Three electrons in a quartic double well, in one dimension

Three electrons (ħ = m = 1) move in the continuum on the whole line, in the potential v(x) = 0.1x⁴ − 0.2x². They have the softened Coulomb repulsion w(r) = 0.5/√(r² + 0.0625). E is the lowest doublet, and E′ the lowest quartet.

Bounds, including those on v, orbital energies and Onsager's cost, are rounded outwards (lower ones down, upper ones up); a tiny safety margin can shift even round values. Gaps come from the printed numbers.

Cutting the line at ±4 with Neumann conditions can only lower E, and v ≥ 22.399 outside. With one, two or three electrons out there, their repulsion dropped and the rest bounded as below, the energy is at least 0.963 + 22.399 = 23.362, 0.169 + 2 × 22.399 = 44.967 or 3 × 22.399 = 67.197. So a lower bound for |x| < 4 holds on the whole line, up to 23.362.

Inside the cuts, orbitals 1 to 5 have energies of at least 0.169, 0.776, 1.735, 2.852, 4.105. Dropping w gives E ≥ 2 × 0.169 + 0.776 = 1.114.

Onsager: w is positive definite, so the three electrons with countercharges 0.7, 0.7 and 0.7 at −1.25, 0 and 1.25 have energy ≥ 0, self-terms included. In place of their repulsion, v gains 0.7w(|x + 1.25|) + 0.7w(|x|) + 0.7w(|x − 1.25|), at a cost of ½(3 + 0.7² + 0.7² + 0.7²)w(0) + 0.98w(1.25) + 0.49w(2.5) ≤ 4.952. The new levels inside the cuts give E ≥ 2 × 1.599 + 2.066 − 4.952 = 0.312, worse than dropping w.

A preliminary trial state gives E ≤ 2.64. Bazley's inequality w ≥ P[P(w + c)⁻¹P]⁻¹P − c holds for any projection P and shift c > 0. If P keeps the orbital products with energy under the cutoff 2.64 + 3c, all others stay at or above 2.64, and a finite matrix gives the bound. Projected singly, the pairs in the orbitals (1,1,2), even or odd under exchange, would trade means for harmonic means:
pair | number | ⟨w⟩ | 1/⟨1/(w + 0.15)⟩ − 0.15
(1,1) even | 1 | 0.742 | 0.512
(1,2) odd | 1.5 | 0.588 − 0.274 ≈ 0.314 | 0.274
(1,2) even | 0.5 | 0.588 + 0.274 ≈ 0.862 | 0.622
First order is about 1.114 + 0.742 + 1.5 × 0.314 + 0.5 × 0.862 ≈ 2.758. The cutoff 3.09 keeps five doublets and gives 2.463. The best trial state's main configurations in the first eight orbitals have these uncertified weights.
orbitals | energy | in that matrix's lowest state | in the best trial state
(1,1,2) | 2 × 0.169 + 0.776 = 1.114 | 0.9767 | 0.9445
(1,2,3) | 0.169 + 0.776 + 1.735 = 2.680 | 0.0233 | 0.0358
(1,1,4) | 2 × 0.169 + 2.852 = 3.190 | left out | 0.0103
(2,3,3) | 0.776 + 2 × 1.735 = 4.246 | left out | 0.0041
(1,2,5) | 0.169 + 0.776 + 4.105 = 5.050 | left out | 0.0012
(1,3,4) | 0.169 + 1.735 + 2.852 = 4.756 | left out | 0.0010
(2,2,4) | 2 × 0.776 + 2.852 = 4.404 | left out | 0.0009
all others | – | under 0.0005 | 0.0022

Rayleigh–Ritz with walls at ±4 gives upper bounds, and gaps are relative to w's effect, 1.52.
c | cutoff | Neumann states | lower | upper | gap | time
0.15 | 3.09 | 5 | 2.46 | 2.70 | 16% | 50 ms
0.7 | 4.74 | 13 | 2.567 | 2.659 | 6.1% | 70 ms
1.5 | 7.14 | 33 | 2.609 | 2.644 | 2.3% | 50 ms
3 | 11.64 | 93 | 2.625 | 2.639 | 0.92% | 60 ms
5 | 17.64 | 225 | 2.6317 | 2.6366 | 0.32% | 0.099 s
10 | 32.64 | 866 | 2.63475 | 2.63560 | 0.056% | 0.66 s
So 2.63475 ≤ E ≤ 2.63560. The trial state has ⟨Σw⟩ ≈ 1.40 and largest natural occupations 1.968, 0.999, 0.028, 0.004.

The same method encloses the other state.
state | bound without w (inside the cuts) | main orbitals and weight | lower | upper | minus E
lowest quartet | 2.680 | (1,2,3), 99% | 3.667913 | 3.667949 | [1.032313, 1.033199]

Other repulsions give:
w | E | E′ − E
0.05/√(r² + 0.0625) | [1.27881, 1.27886] | [1.50395, 1.50402]
0.125/√(r² + 0.0625) | [1.51847, 1.51870] | [1.41455, 1.41482]
0.25/√(r² + 0.0625) | [1.90513, 1.90589] | [1.27540, 1.27624]
0.75/√(r² + 0.0625) | [3.3083, 3.3118] | [0.83058, 0.83446]